An expectation value from energy bounds for a Morse-like well

(a) A particle on the line has H = −d²/dx² + V with V = (1/4)e^(−4x) − 9e^(−2x) − 2e^(−x) (ħ²/2m = 1). E₀ is its lowest energy. Enclose ⟨e^(−x)⟩₀, the average in the eigenstate of energy E₀.
(b) As in (a), with V = (1/4)e^(−4x) − 9e^(−2x) − 6e^(−x).
(c) As in (a), with V = (1/4)e^(−4x) − 9e^(−2x) − 10e^(−x).

Bounds are rounded outwards (lower ones down, upper ones up). Gaps and percentages come from the rounded numbers as printed.

(a) Put y = e^(−x) > 0, so that y′ = −y and V = y⁴/4 − 9y² − 2y.

If H + λO ≥ e, then E₀ + λ⟨O⟩₀ ≥ e. With an upper bound on E₀, each sign of λ bounds ⟨O⟩₀ from one side. Here O = y. Take ψ = φ = y¹⁶ e^(−4y), so that ψ′/φ = 4y − 16. Averaging over the normalized φ², ⟨yⁿ⁺¹⟩/⟨yⁿ⟩ = (n + 32)/8, so ⟨y⟩ = 4, ⟨y²⟩ = 33/2 and ⟨y⁴⟩ = 19635/64. Then
  kinetic = ⟨16y² − 128y + 256⟩ = 264 − 512 + 256 = 8
  potential = ⟨y⁴/4 − 9y² − 2y⟩ = 19635/256 − 297/2 − 8 = −20429/256
and E₀ ≤ 8 − 20429/256 = −18381/256 < −71.80. That decimal is used below.

For real W(x), integrating ‖ψ′ + Wψ‖² by parts gives H = A†A + U, with A = d/dx + W and U = V + W′ − W². As A†A ≥ 0, H ≥ inf U, and a number lies under U if the difference can be written with no negative term.

With λ = 3/2, V becomes y⁴/4 − 9y² − y/2. For W = 121/15 − y²/2,
  W′ = y² and W² = y⁴/4 − 121y²/15 + 14641/225
  U = y²/15 − y/2 − 14641/225
  U + 6601/100 = y²/15 − y/2 + 169/180 = (1/15)(y − 15/4)² + 1/720 ≥ 0
so H + (3/2)O ≥ −6601/100 = −66.01. Hence ⟨O⟩₀ ≥ (−6601/100 + 71.8)/(3/2) = 193/50 = 3.86.

With λ = −4, V becomes y⁴/4 − 9y² − 6y. For W = 35/4 − y²/2,
  W′ = y² and W² = y⁴/4 − 35y²/4 + 1225/16
  U = 3y²/4 − 6y − 1225/16
  U + 1417/16 = 3y²/4 − 6y + 12 = (3/4)(y − 4)² ≥ 0
so H − 4O ≥ −1417/16 > −88.563. Hence ⟨O⟩₀ ≤ (−1417/16 + 71.8)/(−4) = 1341/320 < 4.191.

So 3.860 ≤ ⟨e^(−x)⟩₀ ≤ 4.191, a gap of 47% of the observable's standard deviation (0.699). Numerically (uncertified) ⟨e^(−x)⟩₀ ≈ 4.0014. On the same scale the lower bound misses it by 20%, and the upper by 27%.

(b) Put y = e^(−x) > 0, so that y′ = −y and V = y⁴/4 − 9y² − 6y.

Take ψ = φ = y^(37/2) e^(−9y/2), so that ψ′/φ = 9y/2 − 37/2. Averaging over the normalized φ², ⟨yⁿ⁺¹⟩/⟨yⁿ⟩ = (n + 37)/9, so ⟨y⟩ = 37/9, ⟨y²⟩ = 1406/81 and ⟨y⁴⟩ = 731120/2187. Then
  kinetic = ⟨81y²/4 − 333y/2 + 1369/4⟩ = 703/2 − 1369/2 + 1369/4 = 37/4
  potential = ⟨y⁴/4 − 9y² − 6y⟩ = 182780/2187 − 1406/9 − 74/3 = −212824/2187
and E₀ ≤ 37/4 − 212824/2187 < −88.06. That decimal is used below.

With λ = 4, V becomes y⁴/4 − 9y² − 2y. For W = 33/4 − y²/2,
  W′ = y² and W² = y⁴/4 − 33y²/4 + 1089/16
  U = y²/4 − 2y − 1089/16
  U + 1153/16 = y²/4 − 2y + 4 = (1/4)(y − 4)² ≥ 0
so H + 4O ≥ −1153/16 > −72.063. Hence ⟨O⟩₀ ≥ (−1153/16 + 88.06)/4 = 6399/1600 > 3.999.

With λ = −4, V becomes y⁴/4 − 9y² − 10y. For W = 37/4 − y²/2,
  W′ = y² and W² = y⁴/4 − 37y²/4 + 1369/16
  U = 5y²/4 − 10y − 1369/16
  U + 1689/16 = 5y²/4 − 10y + 20 = (5/4)(y − 4)² ≥ 0
so H − 4O ≥ −1689/16 > −105.563. Hence ⟨O⟩₀ ≤ (−1689/16 + 88.06)/(−4) = 7001/1600 < 4.376.

So 3.999 ≤ ⟨e^(−x)⟩₀ ≤ 4.376, a gap of 54% of the observable's standard deviation (0.695). Numerically (uncertified) ⟨e^(−x)⟩₀ ≈ 4.1198. On the same scale the lower bound misses it by 17%, and the upper by 37%.

(c) Put y = e^(−x) > 0, so that y′ = −y and V = y⁴/4 − 9y² − 10y.

Take ψ = φ = y¹⁹ e^(−9y/2), so that ψ′/φ = 9y/2 − 19. Averaging over the normalized φ², ⟨yⁿ⁺¹⟩/⟨yⁿ⟩ = (n + 38)/9, so ⟨y⟩ = 38/9, ⟨y²⟩ = 494/27 and ⟨y⁴⟩ = 810160/2187. Then
  kinetic = ⟨81y²/4 − 171y + 361⟩ = 741/2 − 722 + 361 = 19/2
  potential = ⟨y⁴/4 − 9y² − 10y⟩ = 202540/2187 − 494/3 − 380/9 = −249926/2187
and E₀ ≤ 19/2 − 249926/2187 < −104.77. That decimal is used below.

With λ = 4, V becomes y⁴/4 − 9y² − 6y. For W = 35/4 − y²/2,
  W′ = y² and W² = y⁴/4 − 35y²/4 + 1225/16
  U = 3y²/4 − 6y − 1225/16
  U + 1417/16 = 3y²/4 − 6y + 12 = (3/4)(y − 4)² ≥ 0
so H + 4O ≥ −1417/16 > −88.563. Hence ⟨O⟩₀ ≥ (−1417/16 + 104.77)/4 = 6483/1600 > 4.051.

With λ = −4, V becomes y⁴/4 − 9y² − 14y. For W = 19/2 − y²/2,
  W′ = y² and W² = y⁴/4 − 19y²/2 + 361/4
  U = 3y²/2 − 14y − 361/4
  U + 1475/12 = 3y²/2 − 14y + 98/3 = (3/2)(y − 14/3)² ≥ 0
so H − 4O ≥ −1475/12 > −122.917. Hence ⟨O⟩₀ ≤ (−1475/12 + 104.77)/(−4) = 1361/300 < 4.537.

So 4.051 ≤ ⟨e^(−x)⟩₀ ≤ 4.537, a gap of 70% of the observable's standard deviation (0.691). Numerically (uncertified) ⟨e^(−x)⟩₀ ≈ 4.2291. On the same scale the lower bound misses it by 26%, and the upper by 45%.